When do the charges 4 and −5 bind the state (1,0,2)?

An electron in ℝ³ has H = −½Δ − 4/r_A + 5/r_B in atomic units, with A and B fixed R apart. In ξ = (r_A+r_B)/R and η = (r_B−r_A)/R, that state has axial angular momentum m = 2, one node in ξ and no node in η. We enclose the critical distance R* beyond which its energy E is negative.

Bounds are rounded outwards (lower ones down, upper ones up). Gaps and percentages come from the printed bounds, and the last table's shares are rounded down.

Far apart it is A's n = 4 parabolic state with n₁ = 1 and n₂ = 0, and E ≈ −1/2 + 5/R − 15/(2R²), whose first two terms cancel at R = 10. By scaling, a level once bound stays so as R grows. At zero energy, 2r_Ar_B·H splits into X = −∂(ξ²−1)∂ + 4/(ξ²−1) + Rξ and Y = −∂(1−η²)∂ + 4/(1−η²) − 9Rη. The state is bound exactly when X's second eigenvalue α and Y's lowest β have α + β < 0.
Put κ² = 2R and x = κ(ξ−1). Expand in Laguerre functions, f = x e^(−x/2) Σ cₖLₖ⁽²⁾(x), whose squared norms go as the binomials C(k+2,2). X is the diagonal κ(2k+3) + κ²/2 + ¼, plus D†D with D = x d/dx + ½, minus 2κ/(x+2κ). D†D is a sum of squares, Σ ¼C(k+2,2)[k·cₖ₋₁ − (k+3)cₖ₊₁]². The last term is −1 plus more squares, since f²x/(x+2κ) is the minimum of (f−d)² + xd²/(2κ) over a second series d with coefficients dₖ. On series Σ (2l+1)uₗPₗ⁽²⁾(η) of associated Legendre functions, Y has the form Σ C(l+2,4)[(2l+1)(l²+l−9R)uₗ² + 9R(l+3)(uₗ−uₗ₊₁)²]. Dropping squares lowers every eigenvalue, setting coefficients to zero raises it, and the negative pivots of Gaussian elimination count a form's negative eigenvalues. Forms are shown rounded, but their pivots come from the exact ones.

Take κ = 3.6, so R = 6.48, and drop the squares that reach k ≥ 4 or l ≥ 8. X − 26.2 leaves a tail ≥ 19.1 and
−9.67c₀² − 7.41c₁² + 28.38c₂² + 119.3c₃² + 0.25(3c₁)² + 0.75(c₀ − 4c₂)² + 1.5(2c₁ − 5c₃)² + (c₀ − d₀)² + 3(c₁ − d₁)² + 6(c₂ − d₂)² + 10(c₃ − d₃)² + 0.4167(d₀ − d₁)² + 1.667(d₁ − d₂)² + 4.167(d₂ − d₃)²,
with the pivots 1.42 (d₀), −8.63 (c₀), 4.97 (d₁), 2.03 (c₁), 10.8 (d₂), 44.2 (c₂), 12.4 (d₃), 36.8 (c₃), so α ≥ 26.2. Y + 26.2 leaves a tail ≥ 39.8 and this matrix:
l | diagonal | to l+1 | pivot
2 | 161 | −291.6 | 161
3 | 1337 | −1750 | 809
4 | 6237 | −6124 | 2453
5 | 21637 | −16330 | 6347
6 | 62062 | −36742 | 20051
7 | 81875 | – | 14550
With no negative pivot, β ≥ −26.2, so R* ≥ 6.48.

Take κ = 3.7, so R = 6.845, and zero the coefficients with k ≥ 4 or l ≥ 8. X − 28 leaves the form
−10.81c₀² − 10.22c₁² + 23.97c₂² + 114.0c₃² + 0.25(3c₁)² + 0.75(c₀ − 4c₂)² + 1.5(2c₁ − 5c₃)² + 2.5(3c₂)² + 3.75(4c₃)² + (c₀ − d₀)² + 3(c₁ − d₁)² + 6(c₂ − d₂)² + 10(c₃ − d₃)² + 0.4054(d₀ − d₁)² + 1.622(d₁ − d₂)² + 4.054(d₂ − d₃)² + 8.108d₃²,
with the pivots 1.41 (d₀), −9.77 (c₀), 4.92 (d₁), −0.795 (c₁), 12.4 (d₂), 62.4 (c₂), 20.8 (d₃), 475 (c₃), so α < 28. Y + 28 leaves this matrix:
l | diagonal | to l+1 | pivot
2 | 170 | −308.0 | 170
3 | 1400 | −1848 | 842
4 | 6480 | −6469 | 2423
5 | 22330 | −17249 | 5060
6 | 63700 | −38811 | 4901
7 | 158760 | – | −148585
With one negative pivot, β < −28, so R* < 6.845.

With R tuned, longer cuts close in on R*:
Laguerre terms | Legendre terms | R* ≥ | R* < | gap/R* | time
3 | 2 | 2.9 | 16.7 | 208% | 7 ms
3 | 4 | 5.04 | 7.11 | 31% | 8 ms
4 | 6 | 6.55 | 6.66 | 1.7% | 10 ms
6 | 8 | 6.6426 | 6.6449 | 0.035% | 10 ms
9 | 10 | 6.64439 | 6.64450 | 0.0017% | 20 ms
13 | 10 | 6.6444744 | 6.6444757 | 2.0×10⁻⁵% | 40 ms
The estimate 10 was 51% too large.

Past 6.64, separation at E < 0 encloses the energy:
R | E | share of −1/2, at least | large-R series
7.3 | [−0.0208, −0.0207] | 4.1% | 0.0442
8.6 | [−0.0622, −0.0621] | 12% | −0.0200
11 | [−0.129, −0.128] | 25% | −0.107
13 | [−0.173, −0.172] | 34% | −0.160
20 | [−0.273, −0.272] | 54% | −0.269
33 | [−0.357, −0.356] | 71% | −0.355